Bound states of a waveguide junction with four leads

· · · A · ·
· · B C · ↑
↑ · · D E F
G H I J · ↓
↓ · · K · ·

The lettered columns are 3, 4, 5, 4, 5 and 3 wide, and the rows, from the top, 3, 4, 3, 5 and 3 high. Each arrow continues its row or column to infinity. With hard walls, bound the eigenvalues λₙ of −∇² below the continuum.

Bounds are rounded outwards (lower ones down, upper ones up). Gaps and binding energies come from the printed numbers.

The leads are 3 wide, so the continuum's edge is π²/9 = 1.096623. Hersch's method gives each shared border its own number p, and adds p∫ψ² over that border to the energy on one side and −p∫ψ² on the other, which changes nothing in total. Each piece then separates into intervals with these Robin coefficients at their ends (∞ at walls), and λ₁ is at least the lowest piece's level. The table gives each interval's two coefficients and its ground state, with rounded constants and coordinates measured within the piece, and adds up the exact levels, each rounded down.

piece | x ends: ground state | y ends: ground state | level ≥
A | (∞, ∞): sin(πx/4) | (−0.56, ∞): sinh(0.510(3−y)) | 0.616 − 0.260 = 0.356
B | (∞, −0.52): sinh(0.514x) | (∞, ∞): sin(πy/4) | −0.265 + 0.616 = 0.351
C | (0.52, ∞): sin(0.576(4−x)) | (−0.14, 0.56): sin(0.130(4−y) + 0.23) | 0.332 + 0.016 = 0.348
D | (∞, 0.86): sin(0.628x) | (−0.19, 0.14): cosh(0.213(3−y) + 0.79) | 0.394 − 0.046 = 0.348
E | (−0.86, 0.38): cosh(0.860(5−x) + 0.47) | (∞, ∞): sin(πy/3) | −0.740 + 1.096 = 0.356
F | (−0.38, ∞): sinh(0.219(3−x)) | (0.87, 0.87): cos(0.630y − 0.94) | −0.048 + 0.396 = 0.348
G | (∞, −0.16): sin(0.395x) | (0.87, 0.87): sin(0.441y + 0.47) | 0.156 + 0.194 = 0.350
H | (0.16, −0.21): cosh(0.222x + 0.91) | (∞, ∞): sin(πy/5) | −0.050 + 0.394 = 0.344
I | (0.21, −0.22): cosh(0.221x + 1.8) | (∞, ∞): sin(πy/5) | −0.049 + 0.394 = 0.345
J | (0.22, ∞): sin(0.497(4−x)) | (0.56, 0.19): sin(0.318y + 0.52) | 0.246 + 0.101 = 0.347
K | (∞, ∞): sin(πx/4) | (∞, −0.56): sinh(0.510y) | 0.616 − 0.260 = 0.356

The leads at F and G, with p = −0.87, have π²/9 − 0.87² ≥ 0.339. So λ₁ ≥ 0.339.

Cutting off a lead 1.5 widths down with a Robin wall of coefficient κ leaves a tail that costs at least its threshold minus κ². So λₙ is at least the smaller of that and the cut region's n-th level, which finite elements bound by Lehmann–Goerisch. The same functions, with tails that decay at the rate κ, give upper bounds. Binding is the edge minus the upper bound.

n | κ | lower | upper | binding/edge | gap/binding
1 | 0.8426 | 0.386467 | 0.386473 | 64.8% | 0.00084%
2 | 0.7974 | 0.460520 | 0.460534 | 58.0% | 0.0022%
3 | 0.7718 | 0.500704 | 0.500711 | 54.3% | 0.0012%
4 | 0.6839 | 0.628784 | 0.628791 | 42.7% | 0.0015%
5 | 0.6065 | 0.728650 | 0.728662 | 33.6% | 0.0033%
6 | 0.4623 | 0.882807 | 0.882822 | 19.5% | 0.0070%
7 | 0.4619 | 0.883112 | 0.883132 | 19.5% | 0.0094%
8 | 0.4181 | 0.921719 | 0.921721 | 15.9% | 0.0011%
9 | 0.2831 | 1.01640 | 1.01643 | 7.31% | 0.037%

Neumann cuts at the arrows' tails leave level 10 at or above 1.112, so exactly nine levels lie below the edge. The maps give the trial probabilities in percent (uncertified), with the sign of ψ, or ± where both signs matter. Levels 6 and 7 are left out, as nearly degenerate.

n = 1, with under 1% in the leads:
 ·  ·  · <1  ·  ·
 ·  · <1  2  ·  ·
 ·  ·  ·  6 <1 <1
 1 10 40 39  ·  ·
 ·  ·  ·  2  ·  ·

n = 2, with 1% in the leads:
  ·   ·   ·  −1   ·   ·
  ·   ·  −2  −9   ·   ·
  ·   ·   ·  −8  <1  <1
+15 +42 ±10 −12   ·   ·
  ·   ·   ·  <1   ·   ·

n = 3, with under 1% in the leads:
  ·   ·   ·  +4   ·   ·
  ·   · +12 +48   ·   ·
  ·   ·   · +10  <1  <1
 +5  +8  −5  −7   ·   ·
  ·   ·   ·  −1   ·   ·

n = 4, with 2% in the leads:
  ·   ·   ·  +1   ·   ·
  ·   ·  +2  +4   ·   ·
  ·   ·   ·  −6  <1  <1
−22 ±13 +36 −13   ·   ·
  ·   ·   ·  −1   ·   ·

n = 5, with under 1% in the leads:
  ·   ·   ·  −4   ·   ·
  ·   ·  −9 ±11   ·   ·
  ·   ·   · +37  +4  <1
 −4  ±3  ±5 ±18   ·   ·
  ·   ·   ·  −5   ·   ·

n = 8, with under 1% in the leads (rounding makes the sum 99%):
  ·   ·   · −15   ·   ·
  ·   · +67 ±16   ·   ·
  ·   ·   ·  <1  <1  <1
 <1  <1  <1  ±1   ·   ·
  ·   ·   ·  <1   ·   ·

n = 9, with 1% in the leads:
  ·   ·   · −11   ·   ·
  ·   ·  ±1 ±12   ·   ·
  ·   ·   ·  ±9  +1  <1
 +3  −5  ±7 ±30   ·   ·
  ·   ·   · +20   ·   ·